Quantum Max Cut on a triangulated polyhedron with 10 vertices

On 10 qubits, hᵢⱼ = (1 − SWAPᵢⱼ)/2 projects on a singlet. Bound the top eigenvalue λ of Σ hᵢⱼ over the 24 edges 1–2, 1–5, 1–8, 2–3, 2–4, 2–5, 2–8, 2–9, 2–10, 3–4, 3–5, 4–5, 4–7, 4–10, 5–6, 5–7, 5–8, 6–7, 6–8, 7–8, 7–10, 8–9, 8–10, 9–10.

Bounds are rounded outwards (lower ones down, upper ones up). Percentages come from the printed bounds, and the share of λ that the matching achieves is rounded down.

Any state's score bounds λ from below. A maximum cut, {1,3,6,7,9,10} | {2,4,5,8}, misses 2–4, 2–5, 2–8, 4–5, 5–8, 6–7, 7–10, 9–10, and scores 16/2 as a product state. Singlets on the matching 1–8, 2–3, 4–7, 5–6, 9–10 leave 1/4 on the other edges, and score 5 + 19/4 = 9.75.

From above, a star of d edges has Σh ≤ (d+1)/2, so the positive parts of 2⟨h⟩ − 1 form a fractional matching. Its dual, yᵢ + yⱼ ≥ 1 with y = 1/2 on every vertex, gives λ ≤ (24 + 5)/2 = 14.5.

Squares of Hermitian operators are nonnegative, and expand by h² = h and {hᵢⱼ, hᵢₖ} = (hᵢⱼ + hᵢₖ − hⱼₖ)/2. Images are under the 6 symmetries generated by (3 9)(4 10)(5 8) and (2 5)(6 9)(7 10).
  (2 − (h₁,₂ + h₁,₅ + h₁,₈))² = 4 − 2(h₁,₂ + h₁,₅ + h₁,₈) − 0.5(h₂,₅ + h₂,₈ + h₅,₈), weight 5
  (6 − 2(h₁,₂ + h₂,₃ + h₂,₄ + h₂,₉ + h₂,₁₀) − (h₂,₅ + h₂,₈))² ≤ 36 − 10(h₁,₂ + h₂,₃ + h₂,₄ + h₂,₉ + h₂,₁₀) − 5.5(h₂,₅ + h₂,₈) − (h₁,₅ + h₁,₈ + h₃,₅ + h₄,₅ + h₈,₉ + h₈,₁₀) − 2(h₃,₄ + h₄,₁₀ + h₉,₁₀) − 0.5h₅,₈ (non-edges dropped), weight 1, 3 images
  (7 − 3h₁,₂ − 2(h₂,₃ + h₂,₄ + h₂,₅ + h₂,₈ + h₂,₉ + h₂,₁₀))² ≤ 49 − 15h₁,₂ − 11(h₂,₃ + h₂,₄ + h₂,₅ + h₂,₈ + h₂,₉ + h₂,₁₀) − 3(h₁,₅ + h₁,₈) − 2(h₃,₄ + h₃,₅ + h₄,₅ + h₄,₁₀ + h₅,₈ + h₈,₉ + h₈,₁₀ + h₉,₁₀) (non-edges dropped), weight 3, 3 images
  (3 − 2(h₂,₃ + h₂,₄ + h₃,₄))² = 9 − 6(h₂,₃ + h₂,₄ + h₃,₄), weight 6, 6 images
  (3 − 2(h₄,₇ + h₄,₁₀ + h₇,₁₀))² = 9 − 6(h₄,₇ + h₄,₁₀ + h₇,₁₀), weight 13
The weighted sum is ≥ 0, with constant 5×4 + 3×36 + 3×3×49 + 6×6×9 + 13×9 = 1010. Dropping non-edges, each coefficient of −h should reach 86:
  1–2, 1–5, 1–8: 5×2 + 10 + 2×1 + 3×15 + 2×3×3 = 85, short by 1 each
  2–3, 2–9, 3–5, 5–6, 6–8, 8–9: 10 + 1 + 3×11 + 3×2 + 6×6 = 86
  2–4, 2–10, 4–5, 5–7, 7–8, 8–10: 10 + 1 + 3×11 + 3×2 + 6×6 = 86
  2–5, 2–8, 5–8: 5×0.5 + 2×5.5 + 0.5 + 2×3×11 + 3×2 = 86
  3–4, 6–7, 9–10: 2×2 + 2×3×2 + 2×6×6 = 88
  4–7, 4–10, 7–10: 2 + 3×2 + 13×6 = 86
Since h ≤ 1, λ ≤ (1010 + 3)/86 < 11.7791.

Diagonalization certifies 10.3646 ≤ λ ≤ 10.3647. Measured from the lower end, the stars are 40% off and these squares 14%. At level k of a hierarchy, a semidefinite program finds the best sum of squares of degree-k polynomials in Paulis or swaps:
  Pauli level 1 (12 moments): λ ≤ 13.0704, 26% off
  swap level 1 (132 moments): λ ≤ 10.8226, 4.4% off
  Pauli level 2 (132 moments, 0.1 s): λ ≤ 10.6873, 3.1% off
  swap level 1 plus products of two edges (668 moments, 2 s): λ ≤ 10.3667, 0.020% off

Uncertified ⟨h⟩ at swap level 1 (in brackets, one of several top eigenstates, symmetrized), for one edge of each symmetry class: 0.57 (0.53) on 1–2, 0.53 (0.56) on 2–3, 0.36 (0.44) on 2–4, 0.22 (0.17) on 2–5, 0.56 (0.29) on 3–4, 0.50 (0.47) on 4–7.

Total spin 5 scores 0. For each lower total spin S, the top eigenvalue, and its bound from swap level 1 with ⟨hS²⟩ = S(S+1)⟨h⟩ imposed:
  S = 4, irrep [9,1], dimension 10 − 1 = 9: x/2 ≈ 4.237, where x³ − 17x² + 87x − 125 = 0; bound 4.249
  S = 3, irrep [8,2], dimension 45 − 10 = 35: 7.361; bound 7.462
  S = 2, irrep [7,3], dimension 120 − 45 = 75: 9.425; bound 9.625
  S = 1, irrep [6,4], dimension 210 − 120 = 90: 10.365; bound 10.679
  S = 0, irrep [5,5], dimension 252 − 210 = 42: 10.259; bound 10.671
Only S = 0 and 1 have bounds reaching λ.

By the printed squares alone, the matching achieves 9.75/11.7791 ≥ 82.7% of λ.